Is the CCSD density matrix that of any state? Nitrogen trifluoride (NF₃) with N–F1 at 1.6 Å, (6e, 6o)

The model geometry is C3v, with these bond lengths in Å: each N–F 1.35. Angle: F1–N–F2 102°. From there N–F1 is set to 1.6 Å, the pieces moving rigidly. H is the Coulomb Hamiltonian of 6 electrons in the 6 natural orbitals of a ¹A′ CASSCF/cc-pVDZ solution, with 14 inner orbitals (9 a′, 5 a″) kept full. This finite model is defined by its integrals in double precision, and its lower bounds say nothing about the continuum.

Orbitals (Cs labels; main atomic weights):
1 (a′): σ(N–F2, N–F3); F2/F3 2p 58%, N 2p 39%
2 (a″): σ(N–F2, N–F3); F2/F3 2p 67%, N 2p 31%
3 (a′): σ(N–F1); F1 2p 61%, N 2p 38%
4 (a′): σ*(N–F1); N 2p 48%, F1 2p 36%
5 (a′): σ*(N–F2, N–F3); N 2p 41%, F2/F3 2p 35%
6 (a″): σ*(N–F2, N–F3); N 2p 58%, F2/F3 2p 30%

The determinant Φ with occupations |222000⟩ lies at −352.5145 hartree. E is H's lowest singlet eigenvalue, in millihartree (mEh) from there, and −E will be called the correlation energy. Which positivity conditions do the CCSD moments break, and does that take the CCSD energy below E?

Energy bounds are rounded outwards (lower ones down, upper ones up), and the Hartree–Fock, MP2, CCSD and CCSD(T) energies towards E. The bounds' gaps, and the percentages that follow, come from the printed numbers.

⟨H⟩ is linear in the one- and two-electron density matrices (the moments), so its minimum under conditions that every state obeys is a lower bound, here certified in interval arithmetic. The minimizing moments are called the optimum. With annihilators a, occupations n = a†a and their total N, ⟨B†B⟩ ≥ 0 for any linear combination B of monomials aa (D), a†a† (Q) or a†a (G). For aaa (T1) or a†aa (T2), the three-electron terms cancel in ⟨B†B + BB†⟩ ≥ 0. The moments are spin-invariant, and obey the sum rules ⟨X(N − 6)⟩ = ⟨XS_z⟩ = 0 for X = 1 or a†a.

Full CI (95 ¹A′ functions) gives a state Ψ with the leading weights |222000⟩ 0.901, |220200⟩ 0.053, |112011⟩ 0.016, |022020⟩ 0.0073, |202002⟩ 0.0064, |202020⟩ 0.0037. Ψ proves E ≤ −143.596 and is numerically exact, so a lower bound's gap to that is its own slack. MP2, CCSD (iterated from the CISD amplitudes) and CCSD(T) are floating-point values for the same H, on the restricted Hartree–Fock solution that Φ relaxes to. Its HOMO–LUMO gap is 0.83 hartree. In mEh from Φ, it lies at −0.957, MP2 at −98.371, CCSD at −142.774 and CCSD(T) at −143.600.

The CCSD moments are symmetrized matrix elements between its left (Λ) and right states. They obey the sum rules and give its energy, but since the two states differ, squares need not be positive. Like the optima, they are uncertified. In this selection, n with no arrow counts both spins, and S is an orbital's spin.
rounded mean of | Ψ | CCSD | DQG+T1+T2 | DQG
n₁ | 1.957 | 1.958 | 1.957 | 1.952
n₂ | 1.956 | 1.957 | 1.956 | 1.955
n₃ | 1.883 | 1.885 | 1.883 | 1.879
n₄ | 0.118 | 0.117 | 0.119 | 0.122
n₅ | 0.046 | 0.046 | 0.047 | 0.048
n₆ | 0.038 | 0.038 | 0.039 | 0.043
a†₄↑a†₄↓a₃↓a₃↑ | −0.228 | −0.227 | −0.228 | −0.231
a†₅↑a†₅↓a₁↓a₁↑ | −0.088 | −0.089 | −0.089 | −0.109
a†₆↑a†₆↓a₂↓a₂↑ | −0.082 | −0.082 | −0.083 | −0.099
S₁·S₂ | −0.013 | −0.014 | −0.014 | −0.011
S₅·S₆ | −0.013 | −0.013 | −0.013 | −0.011

An eigenvalue is the least value of a condition's mean square over B with coefficients of norm 1. For the CCSD moments:
condition | eigenvalue | its operator B
D | −0.00018 | 0.59 a₅↓a₄↑ − 0.59 a₅↑a₄↓ − 0.41 a₄↓a₄↑ − 0.28 a₅↓a₅↑ − 0.21 a₆↓a₆↑ + …
Q | −0.00013 | 0.72 a†₃↑a†₃↓ + 0.43 a†₁↑a†₃↓ − 0.43 a†₁↓a†₃↑ − 0.26 a†₁↑a†₁↓ + 0.17 a†₄↑a†₄↓ + …
G | −0.00031 | 0.46 a†₃↑a₄↑ + 0.46 a†₃↓a₄↓ − 0.36 a†₁↑a₅↑ − 0.36 a†₁↓a₅↓ − 0.35 a†₂↑a₆↑ + …
T1 | above −10⁻⁵ | –
T2 | −0.00053 | 0.51 n₄↓a₄↑ − 0.24 n₃↓a₄↑ + 0.24 a†₄↓a₃↓a₃↑ − 0.23 n₃↑a₄↑ + 0.22 n₅↑a₄↑ + …

CCSD violates D, for example on orbitals 1, 2 [σ(N–F2, N–F3)] and 6 [σ*(N–F2, N–F3)]. Take B₁ = a₁↓a₁↑, B₂ = a₂↓a₂↑ and B₃ = a₆↓a₆↑.
rounded mean of | Ψ | CCSD
B₁†B₁ = n₁↑n₁↓ | 0.96835 | 0.96841
B₂†B₂ = n₂↑n₂↓ | 0.96811 | 0.96835
B₃†B₃ = n₆↑n₆↓ | 0.00909 | 0.00879
B₁†B₂ = a†₁↑a†₁↓a₂↓a₂↑ | 0.00977 | 0.00997
B₁†B₃ = a†₁↑a†₁↓a₆↓a₆↑ | −0.04288 | −0.04349
B₂†B₃ = a†₂↑a†₂↓a₆↓a₆↑ | −0.08243 | −0.08220
For B = B₁ + 2B₂ + 23B₃, the last column gives ⟨B†B⟩ = 0.96841 + 4×0.96835 + 529×0.00879 + 4×0.00997 − 46×0.04349 − 92×0.08220 = −0.03134, against 0.13244 in Ψ.

CCSD violates Q, for example on orbitals 1 [σ(N–F2, N–F3)], 3 [σ(N–F1)] and 4 [σ*(N–F1)]. Take B₁ = a†₄↑a†₄↓, B₂ = a†₃↑a†₃↓ and B₃ = a†₁↑a†₃↓.
rounded mean of | Ψ | CCSD
B₁†B₁ = (1−n₄↑)(1−n₄↓) = 1 − n₄↑ − n₄↓ + n₄↑n₄↓ | 0.93742 | 0.93815
B₂†B₂ = (1−n₃↑)(1−n₃↓) = 1 − n₃↑ − n₃↓ + n₃↑n₃↓ | 0.05650 | 0.05593
B₃†B₃ = (1−n₁↑)(1−n₃↓) = 1 − n₁↑ − n₃↓ + n₁↑n₃↓ | 0.00216 | 0.00091
B₁†B₂ = a₄↓a₄↑a†₃↑a†₃↓ = a†₃↑a†₃↓a₄↓a₄↑ | −0.22792 | −0.22742
B₁†B₃ = a₄↓a₄↑a†₁↑a†₃↓ = a†₁↑a†₃↓a₄↓a₄↑ | −0.00351 | −0.00448
B₂†B₃ = −(1 − n₃↓)a†₁↑a₃↑ | −0.00014 | 0.00016
For B = B₁ + 4B₂ + 4B₃, the last column gives ⟨B†B⟩ = 0.93815 + 16×0.05593 + 16×0.00091 − 8×0.22742 − 8×0.00448 + 32×0.00016 = −0.00249, against 0.02006 in Ψ.

CCSD violates G, for example on orbitals 2 [σ(N–F2, N–F3)], 3 [σ(N–F1)], 4 [σ*(N–F1)] and 5, 6 [σ*(N–F2, N–F3)]. Take B₁ = a†₆↑a₃↓, B₂ = a†₂↑a₅↓ and B₃ = a†₂↑a₄↓.
rounded mean of | Ψ | CCSD
B₁†B₁ = n₃↓(1−n₆↑) = n₃↓ − n₃↓n₆↑ | 0.924124 | 0.923876
B₂†B₂ = (1−n₂↑)n₅↓ = n₅↓ − n₂↑n₅↓ | 0.009694 | 0.009288
B₃†B₃ = (1−n₂↑)n₄↓ = n₄↓ − n₂↑n₄↓ | 0.002319 | 0.001053
B₁†B₂ = a†₃↓a₆↑a†₂↑a₅↓ = a†₂↑a†₃↓a₆↑a₅↓ | −0.005946 | −0.005347
B₁†B₃ = a†₃↓a₆↑a†₂↑a₄↓ = a†₂↑a†₃↓a₆↑a₄↓ | 0.022337 | 0.021623
B₂†B₃ = (1 − n₂↑)a†₅↓a₄↓ | 0.002102 | 0.002185
For B = B₁ + 9B₂ − 36B₃, the last column gives ⟨B†B⟩ = 0.923876 + 81×0.009288 + 1296×0.001053 − 18×0.005347 − 72×0.021623 − 648×0.002185 = −0.028090, against 1.637374 in Ψ.

The lower bounds L are:
conditions | L | gap over −E | seconds
DQ | −397.593 | 177% | 0.08
DQG | −149.265 | 3.9% | 0.1
DQG+T1 | −145.319 | 1.2% | 0.2
DQG+T1+T2 | −143.823 | 0.16% | 0.8
Each comes with an identity ⟨H⟩ − L = a sum of squares, which holds for any moments that obey the sum rules. Split by condition, the certificates found give, in mEh:
certificate | moments | D | Q | G | T1 | T2 | rounding | ⟨H⟩ − L
DQ | Ψ | 132.955 | 121.040 | – | – | – | 0.002 | 253.997
DQ | CCSD | 132.599 | 122.219 | – | – | – | 0.001 | 254.819
DQG | Ψ | 0.643 | 0.698 | 4.327 | – | – | 0.001 | 5.669
DQG | CCSD | 0.467 | 0.646 | 5.377 | – | – | 0.001 | 6.491
DQG+T1 | Ψ | 0.121 | 0.051 | 1.326 | 0.225 | – | 0.000 | 1.723
DQG+T1 | CCSD | 0.022 | 0.029 | 2.208 | 0.285 | – | 0.001 | 2.545
DQG+T1+T2 | Ψ | 0.000 | 0.000 | 0.127 | 0.005 | 0.093 | 0.002 | 0.227
DQG+T1+T2 | CCSD | 0.010 | 0.003 | 0.372 | 0.013 | 0.649 | 0.002 | 1.049

CCSD is at least 0.822 mEh above E (about 0.57% of −E), although no state has its moments. CCSD(T) lies within the last pair of printed bounds, which do not say on which side of E it is. MP2 is at least 45.225 mEh above E (about 31% of −E).